Casimir inequalities for the spin-1 Heisenberg diamond chain

Each cell n ∈ ℤ has spins aₙ, bₙ and cₙ of length 1 (ħ = 1), and

H = Σₙ [aₙ·bₙ + aₙ·cₙ + bₙ·aₙ₊₁ + cₙ·aₙ₊₁ + bₙ·cₙ].

Bound the ground-state energy per cell, e, in exact rationals by adding angular momenta.

Bounds and percentage ranges are rounded outwards (lower ends down, upper ends up), but a fraction's decimal after ≈ is rounded to the nearest. The gap and percentages come from the printed bounds.

Averaged over n, let x = ⟨aₙ·bₙ + aₙ·cₙ + bₙ·aₙ₊₁ + cₙ·aₙ₊₁⟩/4 and y = ⟨bₙ·cₙ⟩, so that e = 4x + y. A block here is two groups of spins, with one coupling inside each and one between them. The pairs in a group of total length A add up to [A(A + 1) − Σs(s + 1)]/2, and groups of lengths A ≥ B have a scalar product in [−B(A + 1), AB]. A block's lowest level, averaged over its images under the lattice's symmetries, is a linear inequality on the means, and a linear program combines these.

Single bonds give x ≥ −2 and y ≥ −2, so e ≥ −8 − 2 = −10.

Blocks of three spins:
- With b₁ + c₁ of length 0, 1 or 2, 2 a₁·(b₁ + c₁) + b₁·c₁ is at least 0 − 2 = −2, −4 − 1 = −5 or −6 + 1 = −5, so 4x + y ≥ −5 (the last optimum had −10).
Then e = (4x + y) ≥ −5. An optimal point is x = −1, y = −1.

Blocks of four spins:
- a₂·(b₁ + c₁ + b₂) ≥ −1×(3 + 1), so x ≥ −4/3.
- With b₁ + c₁ of length 0, 1 or 2, 2 (a₁ + a₂)·(b₁ + c₁) + 3 b₁·c₁ is at least 0 − 6 = −6, −6 − 3 = −9 or −12 + 3 = −9, so 8x + 3y ≥ −9 (was −11).
Then e = (4/3)x + (1/3)(8x + 3y) ≥ −16/9 − 3 = −43/9 ≈ −4.7778. An optimal point is x = −4/3, y = 5/9.

Blocks of five spins:
- a₂·(b₁ + c₁ + b₂ + c₂) ≥ −1×(4 + 1), so x ≥ −5/4 (was −4/3).
Then e = (4/3)x + (1/3)(8x + 3y) ≥ −5/3 − 3 = −14/3 ≈ −4.6667. An optimal point is x = −5/4, y = 1/3. Such blocks of six gain nothing in x and y alone.

Bring in the uncoupled p = ⟨bₙ·cₙ₊₁ + cₙ·bₙ₊₁⟩/2 and q = ⟨bₙ·bₙ₊₁ + cₙ·cₙ₊₁⟩/2, which must cancel in the end:
- With b₁ + c₁ + b₂ + c₂ of length 0, 1, 2, 3 or 4, 3 a₂·(b₁ + c₁ + b₂ + c₂) + b₁·c₁ + b₁·b₂ + b₁·c₂ + c₁·b₂ + c₁·c₂ + b₂·c₂ is at least −4, −9, −10, −10 or −9, so 6x + y + p + q ≥ −5.
- With b₁ + c₁ + b₂ + c₂ of length 0, 1, 2, 3 or 4, 4 a₂·(b₁ + c₁ + b₂ + c₂) + b₁·c₁ + b₁·b₂ + b₁·c₂ + c₁·b₂ + c₁·c₂ + b₂·c₂ is at least −4, −11, −13, −14 or −14, so 8x + y + p + q ≥ −7.
- With b₁ + c₁ and b₂ + c₂ of lengths (0, 0), (0, 1), (0, 2), (1, 0), (1, 1), (1, 2), (2, 0), (2, 1) or (2, 2), −3 (b₁ + c₁)·(b₂ + c₂) + b₁·c₁ + 3 b₂·c₂ is at least −8, −5, 1, −7, −7, −4, −5, −8 or −8, so 2y − 3p − 3q ≥ −4.
Then e = (2/5)(6x + y + p + q) + (1/5)(8x + y + p + q) + (1/5)(2y − 3p − 3q) ≥ −2 − 7/5 − 4/5 = −21/5 = −4.2. An optimal point is x = −1, y = −1/5, p = 1/5, q = 1.

All two-group blocks of up to six among seven consecutive spins (ordered a₁, b₁, c₁, a₂, …), with 9 unknowns, stay at −21/5. The uncoupled p and q were picked with hindsight, by trying subsets of the means in this program's certificate.

From above, take products of blocks in which two groups at full length are coupled to their least total spin. The projection theorem gives the moments, and a bond between blocks has their product. Periods of 1, 2 and 3 cells were searched.
- Single spins, repeated every cell: point a₁ up and b₁, c₁ down. Then x = −1 and y = 1, so e ≤ −3.
- Pairs: nothing lower was found.
- Up to five spins, repeated every two cells: couple a₁ + a₂ (spin 2) with b₁ + c₁ (spin 2) to a singlet, so that, for example, ⟨a₁·b₁⟩ = −3/2; couple b₂ with c₂ to a singlet, so that ⟨b₂·c₂⟩ = −2. Then x = (−4×3/2 + 4×0)/8 = −3/4 and y = (1 − 2)/2 = −1/2, so e ≤ −7/2 = −3.5.

Numerically, weighted clusters of 8 spins certify e ≥ −3.945 (0.4 s for the best cluster tried), and a matrix-product state of bond dimension 32 certifies e ≤ −3.893 (1 s). The gap between the rational bounds −21/5 and −7/2 is 0.700, about 18% of |e| ≈ 3.893. By the numerical bounds, the rational lower bound's own error is 36 to 44% of that gap.

The matrix-product state has x = −1.223, y = 1.000, p = 0.917 and q = 0.917 (uncertified). Its excess over −21/5 is the sum of each inequality's slack times its multiplier:

inequality | slack | multiplier | product
6x + y + p + q ≥ −5 | 0.496 | 2/5 | 0.198
8x + y + p + q ≥ −7 | 0.050 | 1/5 | 0.010
2y − 3p − 3q ≥ −4 | 0.498 | 1/5 | 0.100

These products, from the rounded means, add up to 0.308.

With coupling J on the y bonds, e = 4x + Jy. Keep to coupled pairs. Other blocks then matter too:
- With b₁ + c₁ of length 0, 1 or 2, (a₁ + a₂)·(b₁ + c₁) + 3 b₁·c₁ is at least 0 − 6 = −6, −3 − 3 = −6 or −6 + 3 = −3, so 4x + 3y ≥ −6.

J | optimal x, y | e ≥
0 to 3/2 | −5/4, 1/3 | −5 + (1/3)J
3/2 to 3 | −3/4, −1 | −3 − J
3 to 4 | 0, −2 | −2J